Magnetization steps of spins 1/2 on a sawtooth ring of 11 triangles

All 22 sites have spin s = 1/2. H = Σ J Sᵢ·Sⱼ over 33 bonds:
J = 2 on 1–3, 1–21, 3–5, 5–7, 7–9, 9–11, 11–13, 13–15, 15–17, 17–19, 19–21
J = 1 on the path 1–2–…–22, 1–22
Bound the lowest energy E(S) of each total spin. With M the total Sᶻ, which M are provably the ground state's in H − hM?

Bounds on E(S) are rounded outwards (lower ones down, upper ones up), and the largest ε is rounded up. Gaps, steps and percentages come from the printed numbers.

The polarized state has E(11) = 22×0.25 + 11×0.5 = 11. A magnon Σ uᵢS⁻ᵢ lowers this by ε if εuᵢ = Σⱼ J sⱼ(uᵢ − uⱼ). Here Σⱼ J sⱼ is 3 on {1,3,5,7,9,11,13,15,17,19,21} and 1 on {2,4,6,8,10,12,14,16,18,20,22}. The largest ε is just under 4.9242 (2-fold). Magnons are bosons whose hard cores and SᶻSᶻ repulsion (J > 0) only raise the energy, so E(11 − k) ≥ 11 − 4.9242k, and ε is the saturation field.

For S = 6, split H − 3M into solvable pieces and their symmetry images, whose minima add up to a lower bound. S(A) sums the spins on the sites A, and a ⊗ b → c gives the sizes of two spins and of their sum. M′ is a piece's own M:
  0.5 S₁·S(3,21) is least at 1/2 ⊗ 1 → 1/2: 0.5×(−1) = −0.5 [11 images]
  0.5 S(1,2,3)² − 1.5M′ is least at spin 1/2: 0.5×0.75 − 1.5×(1/2) = −0.375 [11 images]
Bonds in several pieces get their full J: 1 + 2×0.5 = 2 on 1–3 (and bonds equivalent by symmetry). The pieces' fields total 2×1.5 = 3 on 1, 3, 5, 7, 9, 11, 13, 15, 17, 19, 21; 1.5 on 2, 4, 6, 8, 10, 12, 14, 16, 18, 20, 22. The field missing on single spins costs at most 11×1.5×(1/2) = 8.25. Subtract the squares' s(s+1) terms, 12.375. The sum is −11×0.5 − 11×0.375 − 8.25 − 12.375 = −30.25, so at M = S, E(S) ≥ −30.25 + 3S.

A moment bound minimizes ⟨H⟩ requiring only ⟨O†O⟩ ≥ 0 for spin polynomials O of a given degree (at degree 3, scalars and vectors on connected sites), and that S² acts as S(S+1) in the moments used. From degree 2 it also uses two facts about a sector's lowest state: ⟨[H, Sᵢ·Sⱼ×Sₖ]⟩ = 0, and ⟨[O, [H, O]]⟩ ≥ 0 for O = Σ c Sᵢ·Sⱼ. At S = 6 the sizes are 16 (<0.1 s), 1086 (7 s) and 1872 (14 s) moments. Certified bounds on E(S), with the pieces retuned for each S:
S | multiplets | magnons ≥ | pieces ≥ | degree 1 ≥ | degree 2 ≥ | degree 3 ≥ | trial ≤
10 | 21 | 6.075 | 6.000 | −13.963 | 6.063 | 6.075 | 6.076
9 | 209 | 1.151 | 1.000 | −16.067 | 1.113 | 1.209 | 1.330
8 | 1309 | −3.773 | −4.000 | −17.484 | −3.498 | −3.212 | −3.002
7 | 5775 | −8.697 | −9.000 | −18.260 | −7.139 | −6.845 | −6.628
6 | 19,019 | −13.621 | −12.250 | −18.537 | −9.553 | −9.402 | −9.235
5 | 48,279 | −18.546 | −13.750 | −18.563 | −10.891 | −10.687 | −10.488
4 | 95,931 | −23.470 | −13.750 | −18.563 | −11.340 | −10.991 | −10.780
3 | 149,226 | −28.394 | −13.750 | −18.563 | −11.445 | −11.051 | −10.801
2 | 177,650 | −33.318 | −13.750 | −18.563 | −11.479 | −11.075 | −10.812
1 | 149,226 | −38.242 | −13.750 | −18.563 | −11.489 | −11.085 | −10.827
0 | 58,786 | −43.167 | −13.750 | −18.563 | −11.489 | −11.087 | −10.841

Relative to the spectrum's width, about 11 + 10.841 = 21.841, the worst gaps to the trial energies are 148% for magnons (at S = 0), 15% for pieces (at S = 5), 92% for degree 1 (at S = 10), 3.1% for degree 2 (at S = 2) and 1.2% for degree 3 (at S = 2).

M = S is lowest wherever its trial energy − hS is below the lower bound − hS′ of every other spin S′. That proves these steps below saturation:
  M = 5 between h = −10.488 + 10.991 = 0.503 and −9.402 + 10.488 = 1.086
  M = 6 between h = −9.235 + 10.687 = 1.452 and −6.845 + 9.235 = 2.39
  M = 7 between h = −6.628 + 9.402 = 2.774 and −3.212 + 6.628 = 3.416
  M = 8 between h = −3.002 + 6.845 = 3.843 and 1.209 + 3.002 = 4.211
  M = 9 between h = 1.33 + 3.212 = 4.542 and 6.075 − 1.33 = 4.745
  M = 10 between h = 6.076 − 1.209 = 4.867 and 11 − 6.076 = 4.924
The widest of these, at 6/11 of the full M, spans 19% of the saturation field. The table leaves M = 0, 1, 2, 3 and 4 undecided.